One hole at infinite repulsion on a graph of seven sites and eight bonds

Six electrons, at most one to a site, move with the hopping T for each spin, whose one-particle matrix is also called T. For this Hamiltonian H, enclose the lowest eigenvalue E₀, and compare it with the fully polarized states, for
  (a) T = (2c₁†c₂ + 3c₂†c₃ + 2c₂†c₄ + c₃†c₅ + c₄†c₆ + c₄†c₇ + 3c₅†c₆ + 3c₅†c₇ + h.c.)
  (b) T = (3c₁†c₂ + c₂†c₃ + 3c₂†c₄ + 2c₃†c₅ + 2c₄†c₆ + 2c₄†c₇ + c₅†c₆ + c₅†c₇ + h.c.)
  (c) T = (3c₁†c₂ + c₂†c₃ + 3c₂†c₄ + c₃†c₅ + 3c₄†c₆ + 3c₄†c₇ + c₅†c₆ + c₅†c₇ + h.c.)
  (d) T = (2c₁†c₂ + 3c₂†c₃ + 3c₂†c₄ + 2c₃†c₅ + 2c₄†c₆ + 2c₄†c₇ + c₅†c₆ + c₅†c₇ + h.c.)

Bounds are rounded outwards (lower ones down, upper ones up). Percentages come from the rounded numbers as printed.

(a) Split a state by the hole's site. Each hop maps one part unitarily onto another, so by Cauchy–Schwarz the energy is at least that of one particle whose amplitudes are the parts' norms, with every hopping negative (Nagaoka). For a positive vector, the least ratio of image to vector bounds that matrix from below. The negative hoppings map (6, 14, 12, 11, 18, 13, 13) to (−28, −70, −60, −54, −90, −65, −65), so E₀ ≥ −5.

Among polarized electrons the hole moves with −T. Here −T already has only negative hoppings, so a polarized state is a ground state. The amplitudes (2, 6, 5, 5, 8, 6, 6) go to (−12, −29, −26, −24, −41, −29, −29), and ⟨H⟩ = −1124/226 = −562/113 ≤ −4.9734.

Hence −5 ≤ E₀ ≤ −4.9734, a gap of 0.53% of the trial energy's depth below the spectrum's mean (at 0). Numerically (uncertified) E₀ ≈ −4.9811, so the lower bound has 71% of the slack.

(b) The negative hoppings map (12, 20, 7, 19, 7, 9, 9) to (−60, −100, −34, −96, −32, −45, −45), so E₀ ≥ −96/19 ≥ −5.0527.

Here −T already has only negative hoppings, so a polarized state is a ground state. The amplitudes (4, 7, 2, 7, 2, 3, 3) go to (−21, −35, −11, −33, −10, −16, −16), and ⟨H⟩ = −698/140 = −349/70 ≤ −4.9857.

Hence −5.0527 ≤ E₀ ≤ −4.9857, a gap of 1.3% of the trial energy's depth below the spectrum's mean (at 0). Numerically E₀ ≈ −4.9950, so the lower bound has 86% of the slack.

(c) The negative hoppings map (10, 18, 5, 23, 6, 13, 13) to (−54, −104, −24, −132, −31, −75, −75), so E₀ ≥ −52/9 ≥ −5.7778.

Here −T already has only negative hoppings, so a polarized state is a ground state. The amplitudes (4, 7, 2, 9, 2, 5, 5) go to (−21, −41, −9, −51, −12, −29, −29), and ⟨H⟩ = −1162/204 = −581/102 ≤ −5.6960.

Hence −5.7778 ≤ E₀ ≤ −5.6960, a gap of 1.4% of the trial energy's depth below the spectrum's mean (at 0). Numerically E₀ ≈ −5.7045, so the lower bound has 90% of the slack.

(d) The negative hoppings map (7, 18, 13, 15, 8, 7, 7) to (−36, −98, −70, −82, −40, −38, −38), so E₀ ≥ −82/15 ≥ −5.4667.

Here −T already has only negative hoppings, so a polarized state is a ground state. The amplitudes (3, 7, 5, 6, 3, 3, 3) go to (−14, −39, −27, −33, −16, −15, −15), and ⟨H⟩ = −786/146 = −393/73 ≤ −5.3835.

Hence −5.4667 ≤ E₀ ≤ −5.3835, a gap of 1.5% of the trial energy's depth below the spectrum's mean (at 0). Numerically E₀ ≈ −5.3940, so the lower bound has 87% of the slack.